Charge transfer with three strictly correlated electrons on 8 sites of a square lattice

A finite lattice model has three electrons, at most two per site. The sites are A (1,0), B (2,0), C (3,0), D (0,1), E (1,1), F (2,1), G (1,2), H (2,2):

    A B C
  D E F
    G H

The Coulomb pair energy 120/r is rounded to w = 120, 85, 60, 54, 42, 38 at squared distances r² = 1, 2, 4, 5, 8, 10. A pair on one site has w = 240. For 0 ≤ x ≤ 0.7 the mean occupations are ρ = A 0.4, B 0.7 − x, C 0.2, D x, E 0.9 − x, F 0.5, G 0.3, H x. A plan is a mixture of configurations (lists of occupied sites) with these means, and V(x) is the least mean repulsion of any plan.

The pair energies are
    A   B   C   D   E   F   G   H
A 240 120  60  85 120  85  60  54
B     240 120  54  85 120  54  60
C         240  38  54  85  42  54
D             240 120  60  85  54
E                 240 120 120  85
F                     240  85 120
G                         240 120
H                             240

Lower bounds. For a potential u on the sites, let c be the least of repulsion minus summed u over the 112 configurations. Averaging over a plan gives V(x) ≥ c + Σ u_i ρ_i(x), a line of slope u_D + u_H − u_B − u_E. Each u below is optimal at the stated x, and a configuration that attains c is in brackets.
1. At x = 0, u = (95, 99, 8, 29, 120, 95, 29, 0) has c = 325 − 314 = 11 (ABE) and Σuρ = 273.1 − 190x, so V ≥ 284.1 − 190x.
2. At x = 0.7, u = (62, 37, 0, 62, 124, 103, 62, 66) has c = 230 − 227 = 3 (ADF) and Σuρ = 232.4 − 33x, so V ≥ 235.4 − 33x.
3. Lines 1 and 2 cross at x ≈ 0.31, where u = (47, 47, 0, 41, 117, 88, 41, 12) has c = 230 − 176 = 54 (ADF) and Σuρ = 213.3 − 111x, so V ≥ 267.3 − 111x.
4. Lines 1 and 3 cross at x ≈ 0.21, where u = (70, 74, 8, 29, 120, 95, 29, 0) has c = 234 − 198 = 36 (ACE) and Σuρ = 245.6 − 165x, so V ≥ 281.6 − 165x.
5. Lines 2 and 3 cross at x ≈ 0.41, where u = (62, 37, 0, 62, 124, 80, 62, 43) has c = 230 − 204 = 26 (ADF) and Σuρ = 220.9 − 56x, so V ≥ 246.9 − 56x.
6. Lines 3 and 4 cross at x ≈ 0.26, where u = (51, 51, 4, 29, 105, 76, 29, 0) has c = 234 − 160 = 74 (ACE) and Σuρ = 198.1 − 127x, so V ≥ 272.1 − 127x.
7. Lines 3 and 5 cross at x ≈ 0.37, where u = (47, 37, 0, 47, 117, 88, 47, 28) has c = 230 − 182 = 48 (ADF) and Σuρ = 208.1 − 79x, so V ≥ 256.1 − 79x.

Upper bounds. At both ends, and wherever the highest line changes, a plan attains it:
x = 0: 0.4 BEF + 0.2 ACE + 0.2 BEG + 0.1 ABE + 0.1 AFG costs 0.4·325 + 0.2·234 + 0.2·259 + 0.1·325 + 0.1·230 = 284.1.
Lines 1 and 4, x = 2.5/25 = 0.1: 0.3 BEF + 0.2 ACE + 0.2 AFG + 0.1 BDE + 0.1 BEG + 0.1 BEH costs 0.3·325 + 0.2·234 + 0.2·230 + 0.1·259 + 0.1·259 + 0.1·230 = 265.1.
Lines 4 and 6, x = 9.5/38 = 0.25: 0.3 AFG + 0.25 BEH + 0.2 BDE + 0.15 CEF + 0.05 ACE + 0.05 ADF costs 0.3·230 + 0.25·230 + 0.2·259 + 0.15·259 + 0.05·234 + 0.05·230 = 240.35.
Lines 6 and 3, x = 4.8/16 = 0.3: 0.3 AFG + 0.3 BEH + 0.1 ADF + 0.1 BDE + 0.1 CDE + 0.1 CEF costs 0.3·230 + 0.3·230 + 0.1·230 + 0.1·259 + 0.1·212 + 0.1·259 = 234.
Lines 3 and 7, x = 11.2/32 = 0.35: 0.35 BEH + 0.3 AFG + 0.15 CDE + 0.1 ADF + 0.05 CDF + 0.05 DEF costs 0.35·230 + 0.3·230 + 0.15·212 + 0.1·230 + 0.05·183 + 0.05·300 = 228.45.
Lines 7 and 5, x = 9.2/23 = 0.4: 0.3 BEH + 0.2 ADF + 0.2 AFG + 0.1 CDE + 0.1 CEH + 0.1 DFG costs 0.3·230 + 0.2·230 + 0.2·230 + 0.1·212 + 0.1·193 + 0.1·230 = 224.5.
Lines 5 and 2, x = 11.5/23 = 0.5: 0.2 ADF + 0.2 BEH + 0.2 CEH + 0.2 DFG + 0.1 ADH + 0.1 AFG costs 0.2·230 + 0.2·230 + 0.2·193 + 0.2·230 + 0.1·193 + 0.1·230 = 218.9.
x = 0.7: 0.3 ADH + 0.2 CEH + 0.2 DFG + 0.2 DFH + 0.1 AFG costs 0.3·193 + 0.2·193 + 0.2·230 + 0.2·234 + 0.1·230 = 212.3.
Mixing neighbouring plans attains it in between, so V is exact throughout. Its greatest sag below its end-to-end chord is 19.75, and relative to that the largest gap was 39% with 2 lines, 14% with 3, 11% with 4 and 3.4% with 5 or 6.

At a kink two potentials are optimal, so their difference stops a combination of counts n from fluctuating:
x | slope | in every optimal plan
0.1 | −190 → −165 | n(AB) = 1
0.25 | −165 → −127 | 23n(B) + 19n(AF) + 15n(E) + 4n(C) = 38, and also n(ABEF) = 2
0.3 | −127 → −111 | n(ABC) = 1
0.35 | −111 → −79 | 8n(H) + 3n(DG) − 5n(B) = 3, and also n(DGH) = 1
0.4 | −79 → −56 | 23n(F) + 15n(BC) + 8n(E) = 23, and also n(EF) = 1
0.5 | −56 → −33 | n(FH) = 1
For any bias b between −165 and −127, V(x) − bx is least at x = 0.25.